Which solvable potential comes closest to the Gaussian-screened Coulomb potential in five dimensions?

In the continuum in five dimensions, H = −½∇² + V(r) in atomic units, with V(r) = −e^(−0.02r²)/r. With n radial nodes, bound the level (n = 0, ℓ = 0) by pointwise comparison with solvable potentials. Errors, in brackets, are relative to the binding energy.

Bounds are rounded outwards (lower ones down, upper ones up). Errors and the gap come from the printed numbers.

Let U be V plus the centrifugal term. If U − W ≥ c everywhere, min–max puts each level above c plus W's level, and U − W ≤ c puts it below. Each c is proved in interval arithmetic, for rounded parameters. Only some of the forms tried are listed. On each side the last is the best, leaving aside any that barely improves on a simpler one. Errors are measured from the middle of the node count's interval.

For n = 0, ℓ = 0, U = −e^(−0.02r²)/r + 1/r², and a validated node count gives −0.05584 < E < −0.05583.
- The Pöschl–Teller form, W = ½[α²s(s − 1)/sinh²(αr) − α²b(b + 1) sech²(αr)], has the level ½[−α²(b − s − 2n)²] if b > s + 2n. With α = 0.3, s = 1.42 and b = 2.38: W = 0.026838/sinh²(0.3r) − 0.361998 sech²(0.3r) and U − W ≥ −0.02191, tightest at r ≈ 1.7 and 4.8. Adding ½[−(0.3·0.96)²] ≈ −0.04147 gives E ≥ −0.0634 (14%).
- Pöschl–Teller, with α = 0.29, s = 2 and b = 2.98: W = 0.0841/sinh²(0.29r) − 0.49872982 sech²(0.29r) and U − W ≤ 0.00422, tightest at r ≈ 3.6 and 13. Adding ½[−(0.29·0.98)²] ≈ −0.04038 gives E ≤ −0.0361 (35%).
- The Kratzer form, W = ½[s(s − 1)/r² − b/r], has the level ½[−b²/(2n + 2s)²]. With s = 2.13 and b = 2.55: W = 1.20345/r² − 1.275/r and U − W ≤ 0.12582, tightest at r ≈ 5.6. Adding ½[−(2.55/4.26)²] ≈ −0.17916 gives E ≤ −0.0533 (4.5%).
- The trigonometric Rosen–Morse form, W = ½[s(s − 1)α²/sin²(αr) − bα cot(αr)], has the level ½[−b²/(2n + 2s)² + α²(n + s)²] inside a wall at π/α. With α = 0.057, s = 2.11 and b = 2.48: W = 0.00380474145/sin²(0.057r) − 0.07068 cot(0.057r) and U − W ≤ 0.11185, tightest at r ≈ 1.9 and 5.2. Adding ½[0.12027² − (2.48/4.22)²] ≈ −0.16545 gives E ≤ −0.0536 (4.0%).
The gap is 18%. This is how far the two best curves lie from U:
r | 1.4 | 2.5 | 4.1 | 6.4 | 9.5
probability inside r | 2% | 15% | 49% | 85% | 98%
Pöschl–Teller, below | 0.0067 | 0.0052 | 0.0012 | 0.0049 | 0.0201
trigonometric Rosen–Morse, above | 0.0034 | 0.0009 | 0.0007 | 0.0011 | 0.0149